17 + 7 unequal charges on the sphere S³ with the Gaussian core exp(−3r²)

24 classical particles lie on the unit sphere in ℝ⁴: 17 of kind A with charge q = 1 and 7 of kind B with charge q = 3. A pair at chord distance r has the energy qq′ times exp(−3r²). Enclose the lowest total energy E₀.

Bounds are rounded outwards (lower ones down, upper ones up). Unless stated otherwise, gaps come from the printed bounds.

With t = x·y = 1 − r²/2, two unit charges have f(t) = exp(6t − 6). The zonal polynomials of S³ are P₁ = t, P₂ = (4t² − 1)/3, P₃ = 2t³ − t, P₄ = (16t⁴ − 12t² + 1)/5, … By the addition theorem, Σ_ij z_i z_j P_k(t_ij) ≥ 0 for any weights z.

First take z = q. Then any h = Σ c_k P_k ≤ f with c₁, c₂, … ≥ 0 gives E₀ ≥ [1444c₀ − 80h(1)]/2, as Σq = 38 and Σq² = 80. That is the Delsarte–Yudin problem for M = 361/20 ≈ 18.05 equal particles. If their low multipoles vanished, a particle's partners would have Σ t^j = M⟨t^j⟩ − 1, with the uniform average ⟨t^j⟩, that is −1, 3.5125, −1, 1.2563, −1, … The best h of degree m touches f at the nodes t of their Gauss or Radau rule, with weights w, and proves 40 Σ w f. The table uses the unrounded t and w.
m | t (w) | f(t) | lower bound
1 | −0.059 (17.05) | 0.001743 | 1.18
2 | −1 (3.17), 0.157 (13.88) | 6.144×10⁻⁶, 0.006341 | 3.52
3 | −0.569 (7.47), 0.339 (9.58) | 8.180×10⁻⁵, 0.01891 | 7.27
4 | −1 (0.79), −0.442 (7.75), 0.377 (8.51) | 6.144×10⁻⁶, 0.0001749, 0.02383 | 8.17

A single h touches f at the same t for all pairs, whatever their charges. Instead give pairs of the kinds a and b their own h_ab = c_ab + Σ G_k[a, b] P_k ≤ f. If the matrices G_k are positive semidefinite, each multipole term T_k = ½ Σ_ij q_i q_j G_k[a_i, a_j] P_k(t_ij) is nonnegative, and E is a constant plus Σ_pairs qq′(f − h_ab) + Σ T_k. A certificate of degree 4, checked in interval arithmetic, is
h_AA = 0.03467 + 0.114 P₁ + 0.1475 P₂ + 0.1252 P₃ + 0.057 P₄
h_AB = 0.0283 + 0.0823 P₁ + 0.1002 P₂ + 0.0713 P₃ + 0.0251 P₄
h_BB = 0.02159 + 0.0595 P₁ + 0.0681 P₂ + 0.0413 P₃ + 0.0111 P₄
The G_k pass an exact positivity test, with determinants 9.7×10⁻⁶, 4.7×10⁻⁶, 8.7×10⁻⁵, 2.7×10⁻⁶. The constant is qq′c_ab for each pair, less ½q² Σ_k G_k[a, a] for each particle:
E₀ ≥ 136 × 0.03467 + 357 × 0.0283 + 189 × 0.02159 − 8.5 × 0.4437 − 31.5 × 0.18 = 9.45728.

Semidefinite programs give the best certificates. The middle columns are the dual optimum's nearest shell with at least 0.05 partners, as t (partners), and are uncertified.
degree | A around A | A around B | B around B | lower bound | seconds
1 | −0.009 (16) | −0.054 (17) | −0.1 (6) | 1.21 | 0.09
2 | 0.233 (13.48) | 0.163 (13.1) | 0.094 (5.3) | 3.68 | 0.1
4 | 0.55 (6.92) | 0.383 (7.75) | 0.261 (3.87) | 9.475 | 0.2
5 | 0.578 (6.47) | 0.396 (6.4) | 0.271 (4.52) | 9.885 | 0.3
6 | 0.565 (7.26) | 0.414 (4.93) | 0.291 (4.98) | 9.991 | 0.3
10 | 0.568 (6.99) | 0.414 (5.35) | 0.287 (4.75) | 9.993 | 0.5
18 | 0.568 (6.99) | 0.414 (5.35) | 0.287 (4.75) | 9.993 | 0.96

The best of 800 numerical descents has its nearest pairs in these ranges (up to four in a row).
pairs | t (partners) | energy of all such pairs
A around A | 0.65 to 0.36 (6), 0.21 (0.12), 0.14 to −0.4 (6.59), −0.48 (0.24) | 4.0941
A around B | 0.49 to 0.3 (6.71), 0.22 (0.29), 0.1 (0.14), −0.07 to −0.08 (0.43) | 4.5783
B around B | 0.33 to 0.21 (3.71), −0.51 (0.29), −0.59 to −0.69 (2) | 1.5723
So 9.993 ≤ E₀ ≤ 10.245. Relative to the upper bound, the gap is 20% with a single h of degree 4, and with matrices 88% at degree 1, 64% at 2, 7.5% at 4, 3.5% at 5, 2.5% at 6, 2.5% at 10 and 2.5% at 18.

From unrounded values, the last gap comes from f − h on AB pairs (34%), f − h on AA pairs (17%), T₅ (12%), T₆ (10%) and other terms, each no larger (27% in all). In the degree-18 certificate, the top eigenvectors of G₁, G₂, …, times the charges, weight a B 2.08, 1.89, 1.57, 1.03, 0.23, −0.96 times as much as an A, against the charge ratio 3.